Eleven strictly correlated electrons in a Gaussian dot

In the continuous plane, eleven electrons have a density ρ ∝ exp(−r²). Pairs at distance d repel with w = 1/√(d² + 0.25). V is the least mean repulsion of any plan, a joint distribution of the 11 positions with density ρ.

Bounds on V are rounded outwards (lower ones down, upper ones up), and percentages come from the printed numbers.

A first bound uses only ∫r²ρ = 11·1 = 11. As Σ_{i<j} d² = 11Σ|r_i|² − |Σr_i|², the mean d² of the 55 pairs is at most (1/5)·11 = 2.2, and since w is falling and convex in d², V is at least 55 times w at that d²: V ≥ 35.1.

Upper bounds. The mean number N(r) within r is 1, 2, … at r = 0.309, 0.448, 0.564, 0.672, 0.779, 0.888, 1.01, 1.14, 1.31, 1.55. Cut ρ into 2200 thin annuli of equal weight, deal them into 200 equally likely configurations, optimize each one's angles and rotate it at random. Placing electrons at N(r) = t, 1 + t, 2 + t, … for 0 < t < 1 gives V ≤ 43.3299, the zigzag t, 2 − t, 2 + t, 4 − t, 4 + t, … gives 43.2785, and annealing the deal gives 43.2634 (8 s).

Lower bounds. Suppose w ≥ g = u(r) + u(r′) + Σ_{l≤L} K_l(r, r′) cos lθ at all radii and mutual angles θ, where each kernel K_l is positive semidefinite. Summed over all pairs and self-pairs, its term is a sum of squared multipole moments, which average at least those of ρ (zero for l > 0). So V ≥ 10∫ρu + ½∬ρρK₀ − ½Σ∫ρK_l(r, r). A semidefinite program finds g in 20 radial splines, and interval arithmetic checks it everywhere, lowering it slightly where needed. Gaps to the best plan are relative to its repulsion:
L | unknowns | V ≥ | gap | time | g at r = r′ = 0.83
0 | 210 | 33.1552 | 23% | 5 s | 0.577
1 | 420 | 40.4894 | 6.4% | 9 s | 0.780 + 0.275 cos θ
2 | 630 | 42.4981 | 1.8% | 10 s | 0.873 + 0.401 cos θ + 0.105 cos 2θ
3 | 840 | 43.0833 | 0.42% | 11 s | 0.917 + 0.460 cos θ + 0.148 cos 2θ + 0.041 cos 3θ
4 | 1050 | 43.2299 | 0.077% | 11 s | 0.939 + 0.493 cos θ + 0.175 cos 2θ + 0.059 cos 3θ + 0.015 cos 4θ
6 | 1470 | 43.2512 | 0.028% | 20 s | 0.948 + 0.508 cos θ + 0.187 cos 2θ + 0.069 cos 3θ + 0.022 cos 4θ + 0.005 cos 5θ
8 | 1890 | 43.2514 | 0.028% | 30 s | 0.948 + 0.508 cos θ + 0.187 cos 2θ + 0.069 cos 3θ + 0.022 cos 4θ + 0.005 cos 5θ
Terms of g under 0.0005 in size are left out.

So 43.2514 ≤ V ≤ 43.2634. What follows is uncertified.

The bound's derivative approximates the Kantorovich potential v = δV/δρ; a trap −v would balance the repulsion. The last three columns are averages over the best plan, for an electron at r and for the count within r:
r | N(r) | ρ | v − v(2) | outward force | distance to nearest neighbour | count's variance
0.14 | 0.21 | 3.4 | 5.92 | 1.0 | 0.54 | 0.17
0.24 | 0.62 | 3.3 | 5.79 | 1.7 | 0.53 | 0.24
0.41 | 1.70 | 3.0 | 5.42 | 2.7 | 0.57 | 0.22
0.54 | 2.78 | 2.6 | 5.03 | 3.4 | 0.57 | 0.23
0.66 | 3.88 | 2.3 | 4.61 | 3.8 | 0.62 | 0.58
0.77 | 4.92 | 1.9 | 4.17 | 4.1 | 0.63 | 0.96
0.89 | 6.02 | 1.6 | 3.67 | 4.2 | 0.68 | 0.19
1 | 6.95 | 1.3 | 3.21 | 4.2 | 0.73 | 0.81
1.2 | 8.39 | 0.83 | 2.39 | 3.9 | 0.85 | 0.29
1.4 | 9.45 | 0.49 | 1.66 | 3.4 | 0.94 | 0.36
1.7 | 10.39 | 0.19 | 0.732 | 2.7 | 1.1 | 0.24
2 | 10.80 | 0.064 | 0 | 2.2 | 1.4 | 0.16

How closely the rounded series for g follow w at r = r′ = 0.83:
θ | w | L = 1 | L = 2 | L = 4 | L = 8
15° | 1.835 | 1.046 | 1.351 | 1.616 | 1.662
30° | 1.517 | 1.018 | 1.273 | 1.446 | 1.466
45° | 1.237 | 0.974 | 1.157 | 1.231 | 1.233
60° | 1.032 | 0.918 | 1.021 | 1.032 | 1.031
75° | 0.887 | 0.851 | 0.886 | 0.881 | 0.885
90° | 0.784 | 0.780 | 0.768 | 0.779 | 0.783
105° | 0.710 | 0.709 | 0.678 | 0.709 | 0.710
120° | 0.657 | 0.643 | 0.620 | 0.657 | 0.656
150° | 0.595 | 0.542 | 0.578 | 0.592 | 0.595
180° | 0.577 | 0.505 | 0.577 | 0.577 | 0.575

Each program's dual is a relaxed pair distribution. In any plan 11 + 2⟨Σ_{i<j} cos lθ⟩ is a mean square, but these distributions need to keep it nonnegative only for l ≤ L:
l | L = 1 | L = 2 | L = 4 | L = 8 | plan
1 | 0.4 | 0.1 | 0.3 | 0.3 | 0.3
2 | −93 | 2.0 | 0.5 | 0.4 | 0.3
3 | 40 | −84 | 4 | 1.7 | 2.1
4 | 102 | 49 | 6 | 8 | 8
5 | −33 | 18 | −35 | 1.5 | 1.8
6 | −60 | 76 | 68 | 9 | 1.1

Some of the plan's configurations, as radii and angles from the outermost, with their repulsion before rounding:
1.7 at 0°, 1.4 at 148°, 1.2 at 223°, 1.1 at 79°, 1.1 at 285°, 0.70 at 33°, 0.67 at 331°, 0.61 at 182°, 0.55 at 116°, 0.46 at 254°, 0.097 at 32°: repulsion 43.4
1.6 at 0°, 1.5 at 165°, 1.2 at 83°, 1.1 at 233°, 1.1 at 292°, 0.71 at 39°, 0.70 at 126°, 0.60 at 338°, 0.58 at 188°, 0.41 at 263°, 0.17 at 80°: repulsion 43.4
1.9 at 0°, 1.4 at 159°, 1.2 at 252°, 0.95 at 103°, 0.92 at 51°, 0.90 at 305°, 0.77 at 205°, 0.65 at 356°, 0.47 at 149°, 0.38 at 264°, 0.22 at 58°: repulsion 43.2
1.7 at 0°, 1.5 at 163°, 1.2 at 261°, 0.97 at 56°, 0.95 at 109°, 0.84 at 312°, 0.82 at 212°, 0.57 at 4°, 0.50 at 160°, 0.37 at 264°, 0.26 at 76°: repulsion 43.4
1.6 at 0°, 1.6 at 168°, 1.2 at 263°, 0.99 at 111°, 0.98 at 57°, 0.82 at 312°, 0.80 at 215°, 0.54 at 6°, 0.52 at 161°, 0.34 at 265°, 0.29 at 82°: repulsion 43.4